Alignment of HBNH in 150 GW/cm²

Treat HBNH as a rigid linear rotor with B = 33.22 GHz. A nonresonant laser of 150 GW/cm², polarized linearly, acts on its polarizability anisotropy of 1.6 Å³ (B3LYP/def2-TZVPPD). The coupling is 0.3163 GHz per Å³·GW/cm². In units of B, rounded, with constants dropped and nuclear spin ignored,

H = J² − 2.29 cos²θ,

where θ is the angle between axis and field. The angular momentum J has projection M = 0 on the field. Bound the lowest energy E in this sector, and its ⟨cos²θ⟩. All claims are about this model, not about experiment.

Bounds, including derived ones and the tabulated min U and max U, are rounded outwards (lower ones down, upper ones up). Slacks come from the printed numbers.

Put c = cos θ and write the state's θ dependence as f(c). Then H takes f to −(1 − c²)f″ + 2cf′ + (−2.29c²)f. Dropping the derivatives gives E ≥ −2.29, from c = −1. The field-free state f = 1 has ⟨c⟩ = 0 and ⟨c²⟩ = 1/3, so E ≤ −0.76333.

For f = exp(∫W dc) the local energy is

U = −2.29c² + 2cW − (1 − c²)(W′ + W²),

and Barta's inequalities put E between its least and greatest values on [−1, 1]. The least is concave in W, so finding a good polynomial W is a convex problem.

W = 0.78c gives U = −0.78 − 0.5584c² + 0.6084c⁴, with minima −0.9081 at c = ±0.68.

W = 0.8389c − 0.12c³ gives U ≈ −0.8389 − 0.117053c² + 0.305089c⁴ − 0.215736c⁶ + 0.0144c⁸, with minima −0.85244 at c = ±0.51 and −0.85220 at c = ±1.

W = 0.84572c − 0.15153c³ + 0.02855c⁵ gives U ≈ −0.84572 − 0.0134923c² + 0.0711462c⁴ − 0.1277059c⁶ + 0.0799043c⁸ − 0.0094675c¹⁰ + 0.0008151c¹², with minima −0.846535 at c = ±0.38 and −0.846535 at c = ±0.88.

In the table, Ritz's upper bound uses a polynomial f of one degree more than W. Degree 25 gives E ≤ −0.84614103, which is 0.0828 below the field-free state's energy. Slack is the distance from min U up to that bound, relative to 0.0828. The moments are those of the dual optimum, an uncertified distribution on the lowest points of U.

degree of W | min U | slack | max U | Ritz | ⟨c²⟩ | time
1 | −0.909 | 76% | −0.73 | −0.84588 | 0.462 | 40 ms
3 | −0.8525 | 7.7% | −0.8389 | −0.84614092 | 0.416 | 50 ms
5 | −0.84654 | 0.48% | −0.8445 | −0.84614103 | 0.408 | 90 ms
7 | −0.846175 | 0.041% | −0.846095 | −0.84614103 | 0.408 | 100 ms
9 | −0.8461431 | 0.0025% | −0.846127 | −0.84614103 | 0.408 | 200 ms

The state of degree 25 has ⟨c²⟩ = 0.408. Altogether −0.8461431 ≤ E ≤ −0.84614103, or about −28.11 GHz for HBNH. Ritz's bound is at least as close as Barta's in every row.

E is concave in the coupling x = 2.29 of cos²θ, with slope −⟨cos²θ⟩. Lower bounds on either side (each from its own W), with the Ritz bound at x (rounded up), therefore enclose the slope. W of degree 1 gives E ≥ −0.48 at x = 1.29 and E ≥ −1.4 at 3.29, so (−0.48 + 0.84)/1 ≤ ⟨cos²θ⟩ ≤ (−0.84 + 1.4)/1, or 0.36 ≤ ⟨cos²θ⟩ ≤ 0.56. W of degree 3 gives E ≥ −0.457 at x = 1.29 and E ≥ −1.29 at 3.29, so (−0.457 + 0.846)/1 ≤ ⟨cos²θ⟩ ≤ (−0.846 + 1.29)/1, or 0.389 ≤ ⟨cos²θ⟩ ≤ 0.444. W of degree 9 gives E ≥ −0.8420689 at x = 2.28 and E ≥ −0.8502208 at 2.3, so (−0.8420689 + 0.846141)/0.01 ≤ ⟨cos²θ⟩ ≤ (−0.846141 + 0.8502208)/0.01, or 0.40721 ≤ ⟨cos²θ⟩ ≤ 0.40798.

Gaps and ratios use the printed bounds unless stated. Intermediate decimals and uncertified values are each rounded from full precision. The final lower bound is the table's at degree 9.